How small can Gd²³⁺ be?

Gd²³⁺ (niobium-like gadolinium) has 41 electrons and a fixed nucleus, with H = Σᵢ(−½∇ᵢ² − 64/rᵢ) + W (continuum, nonrelativistic, atomic units), where W sums 1/rᵢⱼ over 820 pairs. What do bounds on energies prove about ⟨Σrᵢ⟩, ⟨Σrᵢ²⟩ and ⟨Σ1/rᵢ²⟩ in an exact ground state, of energy E?

Bounds are rounded outwards (lower ones down, upper ones up), as are the two percentages that pin ⟨Σ1/rᵢ²⟩. The gap and percentages come from the printed numbers.

The Hartree–Fock determinant [Kr] 4d⁵ ⁶S gives E ≤ −10594. So for an observable A and any number t, a lower bound L on H + tA gives, in the ground state, t⟨A⟩ ≥ L − E ≥ L + 10594. Smearing the 41 electrons to Gaussians of width s lowers their repulsion, and their difference from a screening charge (charges q shaped like exp(−r²/a²)) has a positive Coulomb energy. Dropping that square gives Onsager's inequality W ≥ Σᵢu(rᵢ) − D, with u(r) = maxₛ[Σq erf(r/√(a² + s²))/r − 1/(√(2π)s)] and D = ΣΣqq′/√(π(a² + a′²)). That leaves independent electrons, whose lowest levels we add up. At t = 0, (q, a) = (1.7, 0.023), (5.5, 0.065), (16.6, 0.17), (17.2, 0.46) gives D ≤ 3002.07 (the unrounded sum of self-energies near 50.1, 186, 647, 257 and cross terms near 153, 186, 71.6, 566, 230, 657). At a few radii, with one term for each Gaussian and the smeared electron's self-energy last, adding the terms as rounded:

r | best s | u(r) | screened charge 64 − ru
0.01 | 0.016 | 66 + 92 + 110 + 42 − 25 = 285 | 61.2
0.02 | 0.018 | 57 + 89 + 109 + 42 − 22 = 275 | 58.5
0.05 | 0.027 | 32.4 + 75.3 + 105.8 + 42.0 − 14.8 = 240.7 | 52.0
0.1 | 0.042 | 16.9 + 51.3 + 96.4 + 41.4 − 9.5 = 196.5 | 44.4
0.2 | 0.070 | 8.5 + 27.4 + 72.7 + 39.3 − 5.7 = 142.2 | 35.6
0.5 | 0.17 | 3.40 + 11.00 + 33.09 + 29.26 − 2.35 = 74.40 | 26.8
1 | 0.39 | 1.70 + 5.50 + 16.59 + 16.87 − 1.02 = 39.64 | 24.4

Lower bounds on the filled levels of −½∇² − 64/r + u are 1s² −1777.67, 2s² −309.22, 2p⁶ −296.93, 3s² −89.59, 3p⁶ −83.91, 3d¹⁰ −73.05, 4s² −36.11, 4p⁶ −33.73, 4d⁵ −29.39, so E ≥ −7790.05 − 3002.07 ≥ −10793. That gap, 199 or 1.9% of the upper bound's size, gets divided by t, so t can't be small, while a large t distorts the atom.

The virial theorem puts the kinetic energy at T ≤ 10793. Hardy's inequality gives ⟨Σ1/rᵢ²⟩ ≤ 8T ≤ 86344. Filling oscillator shells, 2 × 1.5 + 6 × 2.5 + 12 × 3.5 + 20 × 4.5 + 1 × 5.5 = 155.5, gives ⟨Σrᵢ²⟩ ≥ 155.5²/2T ≥ 1.12. Filling hydrogenic ones gives ⟨Σ1/rᵢ⟩ ≤ 2√((2/2 + 8/8 + 18/18 + 13/32)T) ≤ 384, so ⟨Σrᵢ⟩ ≥ 41²/384 ≥ 4.3. Adding tA to the one-electron potential, and refitting the screening, gives, around the best t:

A | t | L | ⟨A⟩
Σ1/rᵢ² | −0.015 | −11134 | ≤ 36000
Σ1/rᵢ² | −0.03 | −11528 | ≤ 31134
Σ1/rᵢ² | −0.07 | −13023 | ≤ 34700
Σ1/rᵢ² | 0.03 | −10226 | ≥ 12266
Σ1/rᵢ² | 0.07 | −9631 | ≥ 13757
Σ1/rᵢ² | 0.15 | −8761 | ≥ 12220
Σrᵢ | 100 | −9722 | ≥ 8.7
Σrᵢ | 200 | −8778 | ≥ 9.0
Σrᵢ | 500 | −6419 | ≥ 8.3
Σrᵢ² | 100 | −10369 | ≥ 2.25
Σrᵢ² | 200 | −10038 | ≥ 2.78
Σrᵢ² | 500 | −9337 | ≥ 2.51

With the term 200r², (q, a) = (1.5, 0.022), (5.1, 0.059), (15.6, 0.16), (18.8, 0.32) gives D ≤ 3447.78 and, per electron, the lower bounds 1s² −1758.94, 2s² −291.01, 2p⁶ −278.77, 3s² −65.01, 3p⁶ −60.00, 3d¹⁰ −50.97, 4s² 12.44, 4p⁶ 13.93, 4f⁵ 14.72, so H + tA ≥ −6590.18 − 3447.78 ≥ −10038. Hence ⟨Σrᵢ²⟩ ≥ (−10038 + 10594)/200 ≥ 2.78. Compared with t = 0, this filling has 5 more in 4f, with 5 fewer in 4d.

With the term 200r, (q, a) = (1.5, 0.022), (5.4, 0.06), (14.8, 0.16), (19.2, 0.28) gives D ≤ 3650.46 and, per electron, the lower bounds 1s² −1745.09, 2s² −265.84, 2p⁶ −255.66, 3s² −26.07, 3p⁶ −22.11, 3d¹⁰ −15.44, 4s² 58.13, 4p⁶ 59.21, 4f⁵ 59.24, so H + tA ≥ −5127.30 − 3650.46 ≥ −8778. Hence ⟨Σrᵢ⟩ ≥ (−8778 + 10594)/200 ≥ 9.0.

The term −0.03/r² lowers the effective l of s states to √(¼ − 0.06) − ½ = −0.064. Then (q, a) = (1.7, 0.021), (5.7, 0.063), (16.5, 0.17), (17, 0.45) gives D ≤ 3061.52 and, per electron, the lower bounds 1s² −2057.36, 2s² −336.77, 2p⁶ −303.09, 3s² −95.23, 3p⁶ −84.95, 3d¹⁰ −73.21, 4s² −37.74, 4p⁶ −34.05, 4d⁵ −29.47, so H + tA ≥ −8466.19 − 3061.52 ≥ −11528. Hence ⟨Σ1/rᵢ²⟩ ≤ (−11528 + 10594)/(−0.03) ≤ 31134.

For comparison, per electron in the determinant's (not canonical) orbitals:

subshell | ⟨1/r²⟩ | ⟨r⟩ | ⟨r²⟩
1s | 8077 | 0.0237 | 0.000751
2s | 884 | 0.101 | 0.0119
2p | 295 | 0.0855 | 0.00886
3s | 193 | 0.258 | 0.0760
3p | 64.1 | 0.248 | 0.0711
3d | 36.5 | 0.220 | 0.0566
4s | 53.7 | 0.546 | 0.334
4p | 17.7 | 0.551 | 0.342
4d | 9.75 | 0.553 | 0.349
sum over all 41 | 21090 | 12.1 | 5.69

So ⟨Σ1/rᵢ²⟩, of which 1s supplies 77%, is pinned between 65% and 148% of the determinant's value. The bound on ⟨Σrᵢ⟩ reaches 74% (from T alone, 36%), and that on ⟨Σrᵢ²⟩, of which 4p supplies 36%, reaches 49% (from T alone, 20%). Neither gets an upper bound, since for t < 0 the energy is unbounded below.